Ground state of 5 logarithmic charges on the real line beside 1 fixed charge

5 classical unit charges move on the real line, with the pair energy −ln|x − x′|. Each also has the energy U(x) = x²/2 − 3x − 2 ln|x|, from a displaced harmonic trap and a charge 2 fixed at 0. Find the lowest energy E₀, and how many charges lie on each side of 0.

Bounds, including the cost of any other n, are rounded outwards (lower ones down, upper ones up). Gaps come from the printed bounds.

With the order fixed, and the number n of charges left of 0, every term is convex, so the energy lies above its tangent plane and a stationary point is that sector's minimum. Following Stieltjes, let y = Π(x − x_i). The force on x_i from the other mobile charges is y″/(2y′), and must equal U′ = x − 3 − 2/x. So xy″ + (−2x² + 6x + 4)y′ vanishes at all 5 zeros of y, and is a multiple of y. The leading power fixes the factor as −10x + λ, with λ still free.

Moving −10xy to the left leaves a tridiagonal eigenvalue problem for λ:
1 ↦ 10x
x ↦ 8x² + 6x + 4
x² ↦ 6x³ + 12x² + 10x
x³ ↦ 4x⁴ + 18x³ + 18x²
x⁴ ↦ 2x⁵ + 24x⁴ + 28x³
x⁵ ↦ 30x⁵ + 40x⁴
The leading minors of λ minus this matrix, by the three-term recursion, are
λ
λ² − 6λ − 40
λ³ − 18λ² − 48λ + 480
λ⁴ − 36λ³ + 168λ² + 1992λ − 4320
λ⁵ − 60λ⁴ + 920λ³ − 24λ² − 46752λ + 49920
λ⁶ − 90λ⁵ + 2640λ⁴ − 24744λ³ − 59472λ² + 1293120λ − 1152000

The last has 6 real roots. Each gives a y with a different n, as isolating its zeros in interval arithmetic shows, so every sector is covered. Σx and E use the unrounded zeros.
λ | Σx | zeros | n | E, at least
−6.381 | 18.19 | 1.817, 2.74, 3.613, 4.507, 5.513 | 0 | −34.281719
0.947 | 14.527 | −0.72, 2.329, 3.318, 4.275, 5.325 | 1 | −29.8442
9.244 | 10.378 | −1.079, −0.458, 2.874, 3.96, 5.081 | 2 | −21.9960
18.449 | 5.776 | −1.379, −0.758, −0.326, 3.487, 4.752 | 3 | −10.6108
28.479 | 0.761 | −1.646, −1.027, −0.576, −0.248, 4.257 | 4 | 4.5214
39.262 | −4.631 | −1.891, −1.274, −0.812, −0.458, −0.197 | 5 | 23.7074
Each sector attains its E, so −34.281719 ≤ E₀ ≤ −34.281718, with n = 0. Any other n costs at least 4.4 more. For n = 0, y ≈ x⁵ − 18.19x⁴ + 128.2x³ − 435.9x² + 713.1x − 447.0.

Cluster bounds, for comparison. Averaging over all subsets of m charges, E is 20/(m(m − 1)) times the mean energy of a subset in the weaker field tU, with t = (m − 1)/4. The same equation gives a subset's minimum. The last column is the gap per pair, relative to the unit coupling.
m | t | best positions | minimum | factor | lower bound | gap
2 | 1/4 | 2.327, 4.937 | −3.90441 | 10 | −39.045 | 48%
3 | 1/2 | 2.057, 3.612, 5.239 | −10.92814 | 10/3 | −36.428 | 21%
4 | 3/4 | 1.912, 3.057, 4.176, 5.405 | −21.06615 | 5/3 | −35.111 | 8.3%